¹⁸⁸Pb in the i13/2–p3/2–f5/2–p1/2 shell model with a Gaussian force, spin 0

¹⁸⁸Pb is modelled as six neutrons outside an inert ¹⁸²Pb core, in the finite basis of the orbits 0i13/2, 2p3/2, 1f5/2 and 2p1/2 at ε = 0, 0.7, 1 and 1.6 MeV. They interact only through the force v exp(−r₁₂²/(0.6 b)²), for oscillator orbitals of length b, with v = −48 MeV in spin singlets and −12 MeV in triplets. Bound E, the lowest of the 154 levels with spin I = 0 and either parity.

Bounds are rounded outwards (lower ones down, upper ones up). Gaps come from the printed numbers.

Some diagonal elements of the interaction V, in MeV:
i13/2–i13/2, J = 0, 2, 4, 6, 8, 10, 12: −1.10, −0.44, −0.23, −0.15, −0.12, −0.10, −0.08
i13/2–p3/2, J = 5…8: −0.25, −0.03, −0.09, −0.04
i13/2–f5/2, J = 4…9: −0.09, −0.07, −0.03, −0.11, −0.02, −0.30
p3/2–p3/2, J = 0, 2: −0.73, −0.24
p3/2–f5/2, J = 1…4: −0.09, −0.12, −0.05, −0.29
f5/2–f5/2, J = 0, 2, 4: −0.67, −0.21, −0.10
Between J = 0 pairs in i13/2, p3/2, f5/2, p1/2, V ≈ [−1.10, −0.27, −0.38, −0.18; −0.27, −0.73, −0.29, −0.46; −0.38, −0.29, −0.67, −0.22; −0.18, −0.46, −0.22, −0.40].

Average over all determinants of (i13/2)⁶. Pair counts times means of the unrounded V are 15·(−0.145) for i13/2–i13/2. With Σε = 0, this centroid, taken without regard to spin, is −2.18.

H is the sum over 15 pairs of V + (ε₁ + ε₂)/5, whose lowest eigenvalues are at least −1.495 (J = 0⁺), −0.559 (J = 2⁺), −0.531 (J = 0⁺) and −0.259 (J = 4⁺). So E ≥ 15·(−1.495) ≥ −22.43. By Yang's bound one pair state holds at most 6·22/(2·26) = 33/13 pairs, so filling the multiplets gives E ≥ (33/13)·(−1.495) + (162/13)·(−0.559) ≥ −10.77.

Minimizing ⟨H⟩ over two-body density matrices that obey necessary conditions gives a lower bound. Coupled to good angular momentum, the matrix has 67 entries, with ⟨I²⟩ = 0. D, Q and G require ⟨O†O⟩ ≥ 0 for O = aa, a†a† and a†a, and T1 and T2 require ⟨O†O + OO†⟩ ≥ 0 for a†a†a† and a†a†a, in blocks labelled by the rank and parity of O. Where a row's optimum clearly violates a block not yet imposed, one is named.
conditions | blocks, largest size | E ≥ | gap | violated eigenvalue | time
D | 15, 6 | −15.6947 | 498% | G(1⁺): −1.9 | 20 ms
DQ | 30, 6 | −15.6947 | 498% | G(1⁺): −1.9 | 40 ms
DG | 35, 9 | −4.4967 | 2.6% | T2(11/2⁺): −0.066 | 70 ms
DQG | 50, 9 | −4.4967 | 2.6% | T2(11/2⁺): −0.066 | 80 ms
+T1 | 80, 16 | −4.4967 | 2.6% | T2(11/2⁺): −0.066 | 0.2 s
+T2 | 115, 50 | −4.4408 | 0.089% | – | 2 s
From above, seniority 0 (15 states, 10 ms) gives −4.4384 and diagonalization in the better parity sector (6,644 states, 0.3 s) gives −4.4388. So −4.4408 ≤ E ≤ −4.4388 MeV, with the lower bound from the +T2 row, whose own certificate isn't printed. Gaps to that upper bound are shares of 2.2588 MeV, the trial state's gain below the centroid.

In the trial state, the DQG certificate's squares make up its gap of 0.0579 MeV (D 87%, G 13%). Of its 20 G blocks, these matter most. Listed, from unrounded values, are the lowest eigenvalue at the DQ optimum, the MeV lost if the block is dropped, its squares' value in the trial state, and the main transitions in its leading square (where that is well determined).
block | eigenvalue | loss | value | transitions
(1⁺) | −1.95 | 0.46 | <0.001 | –
(9⁺) | −0.20 | 0.12 | <0.001 | 100% i13/2→i13/2
(3⁺) | −1.95 | 0.037 | <0.001 | 86% i13/2→i13/2, 6% p3/2→p3/2, 4% f5/2→p3/2
(5⁻) | −0.62 | 0.025 | 0.002 | 53% p3/2→i13/2, 38% f5/2→i13/2, 6% i13/2→p3/2
(4⁻) | −0.39 | 0.015 | <0.001 | 95% f5/2→i13/2, 5% i13/2→f5/2
(6⁻) | −0.62 | 0.0066 | 0.003 | 52% p1/2→i13/2, 28% f5/2→i13/2, 13% p3/2→i13/2

The orbits' occupations (uncertified), and the number of pairs in the fullest J = 0 state:
optimum | i13/2 | p3/2 | f5/2 | p1/2 | pairs
DQ | 2.36 | 1.95 | 1.04 | 0.65 | 11.61
DQG | 5.51 | 0.20 | 0.24 | 0.05 | 2.19
+T1 | 5.51 | 0.20 | 0.24 | 0.05 | 2.19
+T2 | 5.59 | 0.19 | 0.19 | 0.03 | 2.25
seniority 0 | 5.59 | 0.19 | 0.19 | 0.03 | 2.25
diagonalization | 5.59 | 0.19 | 0.19 | 0.03 | 2.25

The lowest level of each of these spins, with the same H, has these two lower bounds and upper bound:
I | DQG | +T2 | E ≤
0 | −4.50 | −4.45 | −4.43
2 | −4.49 | −4.42 | −3.63
4 | −4.45 | −4.36 | −3.42
6 | −4.38 | −4.26 | −3.34
8 | −4.29 | −4.12 | −3.29
10 | −4.18 | −3.94 | −3.27
Above the I = 0 level, I = 2 lies at 0.01 to 0.82, I = 4 lies at 0.07 to 1.03 and I = 6 lies at 0.17 to 1.11 MeV, and I = 8 and 10 lie above it too.